Entropy of the hard-core lattice gas on the checkerboard lattice

The infinite checkerboard lattice has sites A and B in each cell (x,y). The bonds are A–A(1,0), A–B, A–B(1,0), A–B(0,−1), A–B(1,−1), B–B(0,1) and their translates, where a bare letter means cell 0. Each site holds n = 0 or 1 particles. The Boltzmann weight has a factor (1 − nᵢnⱼ) for each bond. Z sums these weights on a box of N sites with free boundaries. Bound p = lim (ln Z)/N, the entropy per site.

Bounds are rounded outwards (lower ones down, upper ones up). Gaps and percentages come from the printed numbers, unless stated otherwise.

Label sublattices by y mod 2, and give the states 0, 1 independent probabilities (1, 0) on A and B₀; (1/2, 1/2) on B₁, which breaks no exclusion. No state has an entropy above p, so p ≥ 0.1732.

Order the sites by y, then x, then letter, and write the weight as a product of one factor W per site, which depends on that site and on a few earlier ones, its shield. Summing over the last site turns its W into a number R(shield), and so on backwards, so each site multiplies Z by between min R and max R. Moving a positive factor from some sites in one W to their translates in another leaves p unchanged, and can make R more even. Each site is numbered 0, and its shield 1, 2, … is the first k of its list.
A: A(−1,0), B(1,−1), B(0,−1), B(2,−1), B(−1,0), B(3,−1), B(−2,0), B(4,−1), B(−3,0), B(5,−1), B(−4,0)
B: A, A(−1,0), B(0,−1), B(−1,0), B(−2,0), B(1,−1), B(2,−1), B(−3,0), B(3,−1), B(−4,0), B(4,−1)
States that break an exclusion within the shield cannot occur, and are left out.

With nothing moved, only the sites that interact with site 0 matter.
A: With the exclusion already obeyed on 1–3, W = (1 − n₀n₁)(1 − n₀n₂)(1 − n₀n₃), so R(000) = 2, and otherwise R = 1.
B: With the exclusion already obeyed on 1–2, 1–3 and 2–3, W = (1 − n₀n₁)(1 − n₀n₂)(1 − n₀n₃), so R(000) = 2, R(001) = R(010) = R(100) = 1.
Hence 1 × 1 ≤ e^(2p) ≤ 2 × 2, and 0.000 ≤ p ≤ 0.694.

At k = 3, move factors from 1 of A to 0 of A; 2 of A to 0 of B; 3 of A to 0 of B; 1 of B to 0 of A; 2 of B to 0 of A and 3 of B to 0 of B.
A: With the exclusion already obeyed on 1–3, W = (1 − n₀n₁)(1 − n₀n₂)(1 − n₀n₃) · (6/7)^(n₀ − n₁ − n₂ − n₃) · (2/3)^(2n₀), so R(000) = 1 + 8/21 = 29/21, R(001) = R(010) = R(100) = 7/6, R(011) = R(110) = 49/36.
B: With the exclusion already obeyed on 1–2, 1–3 and 2–3, W = (1 − n₀n₁)(1 − n₀n₂)(1 − n₀n₃) · (6/7)^(2n₀) · (3/2)^(−n₀ + n₁ + n₂ + n₃), so R(000) = 1 + 24/49 = 73/49, R(001) = R(010) = R(100) = 3/2.
Hence 7/6 × 73/49 ≤ e^(2p) ≤ 29/21 × 3/2, and 0.276 ≤ p ≤ 0.365.

Next, arbitrary moved factors are optimized for each side separately, the lower one by a local search. The upper bound is then the Markov entropy decomposition, which replaces the entropy per site by that of a site given its shield. Gaps are relative to Δ ≈ 0.331, the midpoint of the best bounds.
k | shield states | p ≥ | p ≤ | gap/Δ | time
3 | 10 | 0.322 | 0.347 | 7.6% | 0.08 s
4 | 19 | 0.322 | 0.336 | 4.2% | 0.08 s
5 | 34 | 0.322 | 0.335 | 3.9% | 0.08 s
6 | 64 | 0.3303 | 0.3337 | 1.0% | 0.1 s
7 | 128 | 0.3307 | 0.3325 | 0.54% | 0.1 s
8 | 256 | 0.33071 | 0.33171 | 0.30% | 0.2 s
9 | 512 | 0.33112 | 0.33159 | 0.14% | 0.3 s
10 | 1,024 | 0.33131 | 0.33159 | 0.085% | 1 s
11 | 2,048 | 0.33134 | 0.33147 | 0.039% | 6 s

Adding B(3,−1) for A and B(1,−1) for B at k = 6 divides the gap by 3.8, while adding B(−1,0) for A and B(−2,0) for B at k = 5 removes 7.1% of it. The Bethe approximation, 0.3519, lies 6.2% of Δ above the best upper bound. At k = 9, the upper bound is 0.694 with nothing moved, 0.3466 with one-site factors, 0.33304 with pairs, 0.33167 with triples and 0.33159 with four-site factors, as with all factors. Leaving one site that doesn't interact with site 0 out of a k = 9 shield raises the unrounded upper bound by these shares of Δ: for A, B(2,−1) 3.7%, B(−1,0) 0.33%, B(3,−1) 0.25%, B(−2,0) 0.14%, B(4,−1) 0.26%, B(−3,0) 0.0067%; for B, B(−1,0) 2.0%, B(−2,0) 0.22%, B(1,−1) 0.31%, B(2,−1) 0.30%, B(−3,0) 0.26%, B(3,−1) 0.030%.

The local distribution that attains the k = 11 upper bound has, uncertified, ⟨nᵢ⟩ = 0.160, against 0.125 in the product state. With an added weight w^(nᵢ) for each site, w = 50/51 gives p ≤ 0.32832 and w = 51/50 gives p ≤ 0.33464. As p is convex in ln w, with slope ⟨nᵢ⟩, chords to p ≥ 0.33134 prove 0.152 ≤ ⟨nᵢ⟩ ≤ 0.167, averaged over sites.